Is there a gap in a qutrit chain with the moves 01 ↔ 02 ↔ 22, 10 ↔ 21 and 11 ↔ 20?

Each site of an infinite chain has the states |0⟩, |1⟩, |2⟩, and H = Σhᵢ, where hᵢ acts on 2 consecutive sites as P₁ + P₂ + P₃ + (1/2)P₄, with orthogonal projectors on
P₁: 3|01⟩ − 2|02⟩ + |22⟩
P₂: |10⟩ − 2|21⟩
P₃: |11⟩ − |20⟩
P₄: |12⟩
Bound Δ, the infimum of the positive spectrum over all finite defects and domain walls between zero-energy states.

All bounds are rounded outwards (lower ones down, upper ones up). The percentage width comes from the printed bounds, as does the percentage after “at least”, which is rounded down.

Up to period 3, the repeating pattern on which no term acts is 0.

Upper bounds. H maps a finite defect in such patterns only to other shapes and positions of it, and any positive level among these is at least Δ (z is the Bloch phase per step, tried at ±1). A search of hundreds of defects for low levels gave this example:
- …000 22221 000… reaches more than 1000 shapes. Keeping 3, 10, 40, 200, 1000 of them, always adding the narrowest neighbour (widths up to 5, 5, 5, 6, 7), and minimizing ⟨H²⟩/⟨H⟩, which ignores zero modes, gives Δ ≤ 1.74, 0.117, 0.0690, 0.05682, 0.05641, the last at z = −1.

On 3 sites, h₁+h₂ splits the strings on which it acts into connected classes:
the 10 strings connected to 001: eigenvalues 0, 0.00865, 0.122, 0.154, 0.464, …
the 13 strings connected to 010: eigenvalues 0, 0.0378, 0.0584, 0.257, 0.464, …
110 121 200: [[7,−4,−5], [−4,13,0], [−5,0,5]]/10, characteristic polynomial 20x³ − 50x² + 30x − 1, eigenvalues 0.0354, 0.907, 1.56

Lower bounds. Let εₘ be the least nonzero level of m consecutive terms with open ends. Terms more than 1 apart commute, so their products are ≥ 0, and ‖h‖ ≤ 1. Squaring the block and adding its translates, as Knabe did, then gives Δ ≥ (mεₘ − 1)/(m − 1), which no length below makes positive. More flexibly, a semidefinite program makes Σᵢⱼhᵢhⱼ/(m − |i − j|) − γΣhᵢ/m + Y⊗1 − 1⊗Y ≥ 0 on the block, where Y acts on the excited states of m − 1 terms, within each class of strings that they connect. Over all translates Y cancels and only distant products are missing, so H² ≥ γH and Δ ≥ γ.
m | largest matrix | εₘ ≥ | in the class of | unknowns in Y | γ | seconds
2 | 13 | 0.00865 | 001 | 4 | fails (≈ −0.86) | 0.03
3 | 80 | 0.000884 | 0001 | 129 | fails (≈ −0.063) | 0.1
4 | 242 | 0.00109 | 00001 | 3160 | 0.05584 | 15

What mattered at m = 4. Each version of that inequality is limited by a worst block state (uncertified), whose products at distance 0, 1, … add up to about the best γ, in units of its energy. With Y = 0 it has 31, 50, 16, 3% of its energy on successive terms, whereas Y forces equal shares.
version | % of its energy in the leading parts of h | products by distance | γ
Y = 0 | P₁: 39, P₂: 31, P₃: 18, P₄: 12 | 0.940, −1.266, 0.056, 0.003 | none
no products beyond distance 1 | P₁: 29, P₂: 25, P₄: 23, P₃: 23 | 0.885, −1.052 | none
full | P₁: 31, P₂: 24, P₃: 24, P₄: 21 | 0.8940, −0.9745, 0.1349, 0.0014 | 0.05584

So 0.05584 ≤ Δ ≤ 0.05641, a width of 1.0% of the upper bound. The level ε₄ ≤ 0.00110, with 17, 55, 24, 4% of its energy on successive terms, lies at least 98% below Δ: the ends put it inside the bulk gap.